Ground-state conditions that use the Hamiltonian: 8 electrons in 6 orbitals of the molecule CC(O)C1=NO1

The molecule C₃H₅NO₂ (SMILES CC(O)C1=NO1, with its heavy atoms numbered from the left). Bond lengths in Å: C4–N 1.24; N–O6 1.57. We keep 8 electrons in 6 localized RHF/6-31G orbitals, and freeze the other 38. Filled in the mean field: 1 = sp(N), 2 = p(N) − p(O6), 3 = p(O6), 4 = π(C4–N). Empty: 5 = π*(C4–N), 6 = σ*(N–O6).

H = Σ h_pq E_pq + ½ Σ (pq|rs)(E_pq E_rs − δ_qr E_ps), where E_pq = a_p†a_q + b_p†b_q, and a and b annihilate up and down electrons. Our bounds are for this finite model, defined by these rounded integrals, with h_pq = h_qp, (pq|rs) = (qp|rs) = (rs|pq) and all others zero. Repulsion integrals under 5 were replaced by their mean field. All energies are in millihartree.
h11 = −3720, h22 = −3791, h33 = −3703, h44 = −3416, h55 = −2901, h66 = −3634, h12 = −137, h14 = 1, h16 = −153, h24 = 1, h26 = −44, h34 = −53, h35 = 110, h45 = 329
(11|11) = 770, (11|22) = 353, (11|33) = 283, (11|44) = 533, (11|55) = 433, (11|66) = 563, (22|22) = 610, (22|33) = 607, (22|44) = 363, (22|55) = 380, (22|66) = 518, (33|33) = 768, (33|44) = 321, (33|55) = 355, (33|66) = 483, (44|44) = 544, (44|55) = 493, (44|66) = 492, (55|55) = 536, (55|66) = 438, (66|66) = 642
(12|12) = 20, (14|14) = 66, (15|15) = 43, (16|16) = 73, (23|23) = 30, (24|24) = 6, (25|25) = 8, (26|26) = 128, (34|34) = 7, (35|35) = 28, (36|36) = 17, (45|45) = 144, (46|46) = 19, (56|56) = 12
(11|12) = 6, (11|16) = −18, (11|26) = 137, (11|34) = −26, (11|35) = 26, (11|45) = −172, (22|12) = 13, (22|16) = 48, (22|26) = −96, (22|34) = −5, (22|35) = −51, (33|12) = 7, (33|16) = 46, (33|26) = −140, (33|34) = −8, (33|35) = −91, (33|45) = 22, (44|12) = 9, (44|26) = 90, (44|34) = −7, (44|35) = 32, (44|45) = −75, (55|12) = 6, (55|16) = 9, (55|26) = 49, (55|34) = 10, (55|35) = 34, (55|45) = 28, (66|12) = 17, (66|16) = 34, (66|26) = 42, (66|34) = −17, (66|35) = −17, (66|45) = −102
(12|16) = 36, (12|26) = 9, (12|45) = −5, (13|14) = −9, (13|15) = 8, (14|15) = −51, (14|24) = 5, (14|25) = −5, (14|46) = 9, (14|56) = −7, (15|25) = 5, (15|46) = −7, (15|56) = 6, (16|26) = −9, (16|35) = −9, (23|36) = −13, (24|46) = 10, (24|56) = −7, (25|36) = 5, (25|46) = −7, (25|56) = 6, (26|35) = 40, (26|45) = −55, (34|35) = 5, (34|45) = 25, (46|56) = −13

We want to raise a lower bound on the energy E of the lowest singlet by using that it is an eigenstate, and not just any state. The variational 2-RDM (two-electron reduced density matrix) lower bound, or bootstrap, is a semidefinite program. Its unknowns are the one- and two-body moments (expectation values), and it minimizes ⟨H⟩ under conditions that the true state meets. The moments that it finds, the minimizer, need not be those of any state. They can be taken real, and averaged over spin rotations. They obey the sum rules ⟨N⟩ = 8, ⟨E_pq N⟩ = 8⟨E_pq⟩ and ⟨S²⟩ = 0, with ⟨b_p†a_q S₊⟩ = 0 since S₊ = Σ a_p†b_p annihilates a singlet. The usual conditions are ⟨O†O⟩ ≥ 0 for every O that removes two electrons (the P condition), adds two (Q) or moves one (G), and each splits into a singlet and a triplet block by the spin of O. We first tried the removal, attachment and spin-flip conditions below on top of P, Q and G, with thresholds just under the exact ones, but together they closed under 1% of the gap. So, to give them more to do, we start with P and Q alone. At each step we try further conditions, going on to larger ones, up to a limit, if none gains much. We shortlist them by their results, and from that list keep the cheapest that gains at least three quarters as much as the best.

For orbital 1, say, α1 = a1†a1, β1 = b1†b1, α1′ = 1 − α1, n1 = E11, m1 = 2 − n1, S1 is its spin, and z1, s1 and d1 project on zero, single and double occupation. A configuration lists the number of electrons in each orbital. The upper bound comes from a trial state, here the lowest singlet eigenvector, at −17049.804. Its main configurations, with their weights rounded down, are 222200 92.5%, 222020 2.7%, 202202 1.3%, 212111 0.95%, 211211 0.53%, 222110 0.47%. Numbers are computed in floating point unless they are called proved. Proved bounds are rounded outwards. Unproved energies and gains can be off by 1 in their last digit, as we round them so that they add up. Working uses the printed numbers, an expectation value given without working uses the unrounded moments, and a 0 may be a small number rounded.

If O takes the state into sectors whose energies are all at least E + Δ, then ⟨O†[H, O]⟩ ≥ Δ⟨O†O⟩. With O a combination of single annihilators (removal) or creators (attachment), this is a matrix condition on the two-body moments, as in the extended Koopmans theorem. For spin flips, O is a combination of the a_p†b_q, and we add the same inequality for O†, which cancels the three-body terms.

We need proved thresholds Δ. The trial state proves E ≤ −17049.804, and P, Q and G prove these bounds on the neighbouring sectors, all rounded outwards.
Removing an electron gives a doublet, at least −16673.585. So removal energies are at least −16673.585 − (−17049.804) ≥ 376.
Adding an electron gives a doublet, at least −16830.978. So attachment energies are at least −16830.978 − (−17049.804) ≥ 218.
Flipping a spin gives a triplet, at least −16933.680. So spin-flip energies are at least −16933.680 − (−17049.804) ≥ 116.

Step 1. P and Q give −17191.096, which leaves a gap of 141.292. We show a few of the moments, rounded, in units of 10⁻³. We mostly pick ones that differ a lot from the trial state's, or that a test below depends on.
moment | meaning | trial state | minimizer
d6 | σ*(N–O6) doubly occupied | 21 | 101
m2 | holes in orbital 2 | 53 | 261
n6 | electrons in σ*(N–O6) | 62 | 305
m2n5 | holes in orbital 2 times electrons in π*(C4–N) | 23 | 473
n5n6 | electrons in π*(C4–N) times electrons in σ*(N–O6) | 24 | 597
E54 | an electron from π(C4–N) to π*(C4–N) | 87 | 131
E62E54 | electrons from orbital 2 to σ*(N–O6) and from π(C4–N) to π*(C4–N) | 178 | 1220
Against the trial state, the minimizer changes the terms of H that move no electrons by +181.79. Among the others, it saves most on moving two electrons from orbital 2 and π(C4–N) to π*(C4–N) and σ*(N–O6) (−107.22), then an electron from π(C4–N) to π*(C4–N) (−41.26), then an electron from orbital 2 to σ*(N–O6) (−35.57).
With K = n5 + n6 electrons excited, ⟨K(K − 1)⟩/⟨K⟩ would be 1 for double excitations alone. It is 1.04 in the trial state and 2.68 in the minimizer, whose excitations come in larger bunches.

The largest Δ at which each condition holds in the trial state is 433 for removal, 235 for attachment and 157 for spin flips, and in the minimizer 451, 215 and 18. That leaves out the eigenvectors of the right-hand side's matrix with eigenvalues under 0.0001.

At each step we search separately for broken removal, attachment and spin-flip inequalities, and reserve up to two numbered tests for them in this step, and up to one in each later step, even if other kinds of test promise more. To find the other numbered tests, we scan thousands of simple inequalities at the minimizer, and pick a few that it breaks, favouring short ones with a large estimated gain.

(1) This tests the energy of flipping a spin in sp(N), orbital 2 and σ*(N–O6), with O = a1†b1 + a2†b2 + a6†b6. We write out the commutator's largest terms, with the moments as plain numbers, and add the others last.
⟨[O†, [H, O]]⟩ = ⟨(28/3) E62E54 + (56/3) E52E64 − (20/3) E62E53 + (52/3) E54n6 + (56/3) E51E64 − (40/3) E52E63 + (104/3) E64E56 + …⟩ = (28/3)(1.2199) + (56/3)(−0.5667) − (20/3)(−0.4685) + (52/3)(0.1714) + (56/3)(0.1235) − (40/3)(0.1542) + (104/3)(−0.0472) + (−4.18) ≈ 1.33
⟨O†O + OO†⟩ = ⟨m1 + m2 + n6 − 2 z1 − 2 z2 − 2 d6 + (8/3) S1·S2 + (8/3) S1·S6 + (8/3) S2·S6⟩ = 0.0709
With Δ = 116, ⟨[O†, [H, O]]⟩ − Δ⟨O†O + OO†⟩ = 1.33 − 116(0.0709) ≈ −6.89, which is impossible. The trial state gives 1.67. Mixing in 6.89/8.56 ≈ 80% of the trial state would repair it, so alone it can close at most that much of the gap.

(2) X = α6 + β6 − β5 takes integer values, so X(X − 1) ≥ 0.
⟨½X(X − 1)⟩ = ⟨β5 − β5α6 − β5β6 + α6β6⟩ = 144 − 162 − 136 + 101 = −53, which is impossible. The trial state gives 50. So alone it can close at most 53/103 ≈ 51% of the gap.

We can ask that a few orbitals have a positive reduced density matrix, with only the electron numbers and spins that the other orbitals can complete. Its higher moments are new unknowns, shared with any other condition on those orbitals.
A condition's cost is its number of Lagrange multipliers: one for an equation or inequality, and r(r + 1)/2 for each spin block with r rows, which makes 2034 for P, Q and G. Its least eigenvalue is that of its matrix at the current minimizer, in the moments' units, with a row for each distinct product of operators. Its gain is the rise in the bound when we add it and solve again. A density matrix has a row for each allowed state. Higher moments are chosen to make the least eigenvalue as large as possible, even where kept conditions share them.
To search for good orbitals for a type of condition, we estimate the gains of many choices, solve with up to three of the most promising, and list the best. Other candidates may just take the orbitals of a numbered test. In all we solve with 11 conditions, and list 9.
condition | cost | least eigenvalue | gain
(2) alone | 1 | – | 1.739
(1) alone | 1 | – | 0.484
density matrix of {5,6} | 15 | −18 | 1.861
removal energies ≥ 376 | 21 | – | 0.000
attachment energies ≥ 218 | 21 | – | 0.003
(2) for every choice of orbitals | 30 | – | 1.739
triplet G | 666 | −40 | 9.418
spin-flip energies ≥ 116 | 666 | – | 4.714
singlet G | 666 | −550 | 133.549
We keep singlet G, and the gap falls to 7.743.

Step 2. The unit is now 10⁻⁴.
moment | meaning | trial state | minimizer
z4 | π(C4–N) empty | 288 | 343
m4n6 | holes in π(C4–N) times electrons in σ*(N–O6) | 179 | 698
S4·S5 | spin correlation of π(C4–N) and π*(C4–N) | −107 | −151
S4·S6 | spin correlation of π(C4–N) and σ*(N–O6) | 18 | 124
E62² | a pair from orbital 2 to σ*(N–O6) | −2396 | −2795
⟨K(K − 1)⟩/⟨K⟩ is 1.69, against 1.04 in the trial state.

(3) The spin of σ*(N–O6) can couple to π(C4–N) only while that holds one electron, and S4·S6 is −¾ in a singlet and ¼ in a triplet. So S4·S6 ≤ ¼ s4.
⟨¼ s4 − S4·S6⟩ = ¼(117) − 124 ≈ −95, which is impossible. The trial state gives 23.

(4) The spin of π(C4–N) can't pair fully with orbital 2 and π*(C4–N) at once. They have spin j ≤ 1, and its product with a spin ½ is at least −(j + 1)/2. So S4·(S2 + S5) ≥ −s4.
⟨s4 + S2·S4 + S4·S5⟩ = 117 + (−49) + (−151) = −83, which is impossible. The trial state gives 26.2.

The stability condition is ⟨[O†, [H, O]]⟩ ≥ 0 for every combination O of the E_pq, which keeps N and S and so can't lower the energy.
We solve with 10 conditions, and list 9.
condition | cost | least eigenvalue | gain
density matrix of {4,6} | 15 | −47 | 0.613
attachment energies ≥ 218 | 21 | – | 0.000
removal energies ≥ 376 | 21 | – | 0.000
(3) for every choice of orbitals | 30 | – | 0.917
density matrix of {4,5,6} | 91 | −23 | 2.468
density matrix of {2,4,5} | 91 | −13 | 2.293
stability condition | 666 | – | 0.000
triplet G | 666 | −172 | 3.107
spin-flip energies ≥ 116 | 666 | – | 0.000
The last addition has cut the gain of spin-flip energies ≥ 116 from 4.714 to 0.000. We keep the density matrix of {4,5,6}, and the gap falls to 5.275.

Step 3.
moment | meaning | trial state | minimizer
z1 | sp(N) empty | 38 | 69
m4n6 | holes in π(C4–N) times electrons in σ*(N–O6) | 179 | 358
n5n6 | electrons in π*(C4–N) times electrons in σ*(N–O6) | 243 | 494
E21 | an electron from sp(N) to orbital 2 | 100 | 110
E52E64 | electrons from orbital 2 to π*(C4–N) and from π(C4–N) to σ*(N–O6) | −363 | −35
⟨K(K − 1)⟩/⟨K⟩ is 1.33, against 1.04 in the trial state.

(5) This tests the amplitude for moving an electron from sp(N) to orbital 2 with the G operators u = b1†a1 and v = b2†a1.
⟨u†u⟩ = ⟨α1β1′⟩ = ⟨β1′ − α1′β1′⟩ = 64 − 69 = −5, which is already impossible
⟨v†v⟩ = ⟨α1β2′⟩ = ⟨β2′ − α1′β2′⟩ = 292 − 9 = 283
⟨u†v⟩ = ⟨−b2†b1 + b2†b1α1′⟩ = −55 + 13 = −42
For O = 6u + v, ⟨O†O⟩ = 36(−5) + 283 + 12(−42) = −401, which is impossible. The trial state gives 171.

(6) W = 2 S1·S6 + S1·S2 vanishes unless sp(N) has an unpaired electron. If only orbital 6 has one too, W ≥ −3/2, and if only 2 has, W ≥ −¾. If both have, W is ¾ in the quartet and −¾ ± ½√3 in the doublets. So, rounding down, W ≥ −(13/8) s1.
⟨(13/8) s1 + 2 S1·S6 + S1·S2⟩ = (13/8)(−11) + 2(−12) + 0 ≈ −42, which is impossible. The trial state gives 14.2.

We solve with 9 conditions, and list 7.
condition | cost | least eigenvalue | gain
density matrix of {1,2} | 15 | −5.3 | 0.226
removal energies ≥ 376 | 21 | – | 0.000
attachment energies ≥ 218 | 21 | – | 0.000
(5) for every choice of orbitals | 30 | – | 0.192
density matrix of {1,2,6} | 91 | −2.3 | 0.491
spin-flip energies ≥ 116 | 666 | – | 0.000
triplet G | 666 | −66 | 1.170
We keep triplet G, and the gap falls to 4.105.

Step 4. The unit is now 10⁻⁵.
moment | meaning | trial state | minimizer
m1n6 | holes in sp(N) times electrons in σ*(N–O6) | 1581 | 2300
m2n6 | holes in orbital 2 times electrons in σ*(N–O6) | 8608 | 9945
n5n6 | electrons in π*(C4–N) times electrons in σ*(N–O6) | 2427 | 4707
S5·S6 | spin correlation of π*(C4–N) and σ*(N–O6) | −358 | −680
E54 | an electron from π(C4–N) to π*(C4–N) | 8748 | 8771
Against the trial state, the minimizer changes the terms of H that move no electrons by +8.07. Among the others, it saves most on moving an electron from π(C4–N) to π*(C4–N) (−2.81), then a pair from orbital 2 to σ*(N–O6) (−2.53), then two electrons from orbital 2 and π(C4–N) to π*(C4–N) and σ*(N–O6) (−2.23).
⟨K(K − 1)⟩/⟨K⟩ is 1.26, against 1.04 in the trial state.

(7) X = α6 + β6 − α1′ − α2′ − β2′ takes integer values, so X(X − 1) ≥ 0.
⟨½X(X − 1)⟩ = ⟨α1′ + α2′ + β2′ + α1′α2′ + α1′β2′ − α1′α6 − α1′β6 + α2′β2′ − α2′α6 − β2′α6 − α2′β6 − β2′β6 + α6β6⟩ = 639 + 2940 + 2940 + 93 + 117 − 604 − 546 + 1864 − 2938 − 2035 − 2035 − 2938 + 2361 = −142, which is impossible. The trial state gives 134.

Erdahl's T1 condition is ⟨O†O + OO†⟩ ≥ 0 for any sum O of products of three annihilators. The three-body terms cancel. T2 is like T1, but for products of a creator followed by two annihilators. T2′ extends T2 by letting each of its two squares add its own single annihilators, on any of the same orbitals, to O. Braces limit O to some orbitals. Three sets in braces give the orbitals for each of O's three factors.
We solve with 29 conditions, and list 12. From a long list like this one we also drop some at random, but never the best of all.
condition | cost | least eigenvalue | gain
density matrix of {1,2} | 15 | −4.8 | 0.001
attachment energies ≥ 218 | 21 | – | 0.000
removal energies ≥ 376 | 21 | – | 0.000
(7) for every choice of orbitals | 60 | – | 0.047
density matrix of {1,2,6} | 91 | −21 | 0.254
density matrices of {1,2,5}, {1,2,6} and {3,4,5} | 273 | −21 | 0.394
density matrix of {2,4,5,6} | 507 | −41 | 1.625
T2′ on {1,2,6}†{1,5}{4,5} | 541 | −409 | 0.567
T2′ on {1,2,6} | 606 | −69 | 0.115
spin-flip energies ≥ 116 | 666 | – | 0.000
T1 on {1,2,4,5,6} | 875 | −595 | 0.630
T2′ on {3,4,5}†{4,5}{1,2,6} | 1347 | −505 | 1.149
We keep the density matrix of {2,4,5,6}, and the gap falls to 2.480.

Step 5. The unit is now 10⁻⁴.
moment | meaning | trial state | minimizer
z1 | sp(N) empty | 38 | 53
m1m3 | holes in sp(N) times holes in p(O6) | 8 | 70
m1n5 | holes in sp(N) times electrons in π*(C4–N) | 43 | 116
E54 | an electron from π(C4–N) to π*(C4–N) | 875 | 892
E21n6 | an electron from sp(N) to orbital 2, times electrons in σ*(N–O6) | 181 | 215

(8) This tests the amplitude for moving an electron from sp(N) to orbital 2 with the T2 operators u = b1†a1a6, v = b2†a1a6 and w = b4†a1a5, writing (u,v) for ⟨u†v + vu†⟩.
(u,u) = ⟨α1β1′α6 + α1′β1α6′⟩ = ⟨α1′ − α1′β1′ − α1′α6 + β1′α6⟩ = 65 − 53 − 63 + 56 = 5
(v,v) = ⟨α1β2′α6 + α1′β2α6′⟩ = ⟨α1′ − α1′β2′ − α1′α6 + β2′α6⟩ = 65 − 10 − 63 + 184 = 176
(w,w) = ⟨α1β4′α5 + α1′β4α5′⟩ = ⟨α1′ − α1′β4′ − α1′α5 + β4′α5⟩ = 65 − 5 − 28 + 297 = 329
(u,v) = ⟨b2†b1α1′ − b2†b1α6⟩ = 15 − 44 = −29
(u,w) = ⟨−a6†b4†b1a5⟩ = −23
(v,w) = ⟨−a6†b4†b2a5⟩ = −56
For O = 11u + 2v + w, (O,O) = 121(5) + 4(176) + 329 + 44(−29) + 22(−23) + 4(−56) = −368, which is impossible. The trial state gives 73.

We solve with 11 conditions, and list 9.
condition | cost | least eigenvalue | gain
(8) with any coefficients | 6 | −3.2 | 0.057
attachment energies ≥ 218 | 21 | – | 0.000
removal energies ≥ 376 | 21 | – | 0.000
density matrix of {1,2,4,6} | 507 | −0.82 | 0.702
spin-flip energies ≥ 116 | 666 | – | 0.000
density matrices of {1,2,4,6} and {1,3,4,5} | 1014 | −0.86 | 1.222
T2′ on {3,4,5}†{4,5}{1,2,6} | 1347 | −14 | 0.212
all of T1 | 2695 | −17 | 0.368
T2′ on {1,2,3}†{1,2,5,6}{1,3,5,6} | 3625 | −22 | 0.391
We keep the density matrices of {1,2,4,6} and {1,3,4,5}, and the gap falls to 1.258.

How much does the threshold matter? The least spin-flip energy, from the sectors' lowest eigenvalues, is 147.9. We impose the spin-flip condition with several thresholds, valid or not.
Δ | bound at the start | with our other additions
66 | −17190.703 | −17051.062
116 | −17186.382 | −17051.062
162 | −17150.619 | −17050.993
177 | −17129.160 | −17046.517
257 | over 100 above the trial state | over 100 above the trial state
From Δ = 177 on, a result lies above the trial state's −17049.804. So a threshold that is only guessed can give a false bound.

Our five additions cost 2944. Leaving out each addition in turn would lose 12.045, 0.000, 0.121, 1.218 and 1.222. So the density matrix of {4,5,6} could now be dropped. For comparison, P, Q and G leave 4.636 alone, or 0.196 with all of T2′.

For the conditions that we kept, the Lagrange multipliers write H as a constant plus terms with nonnegative expectation values (a sum-of-squares certificate, too long to print). Rounding them and the trial state, checking in exact arithmetic and rounding the result outwards proves −17051.063 ≤ E ≤ −17049.804.
Evaluating the certificate in the trial state shows where the remaining gap is, rounded so as to add up: 0.026 in P, 0.243 in Q, 0.602 in singlet G, 0.002 in the density matrix of {4,5,6}, 0.045 in triplet G, 0.159 in the density matrix of {2,4,5,6} and 0.181 in the density matrices of {1,2,4,6} and {1,3,4,5}.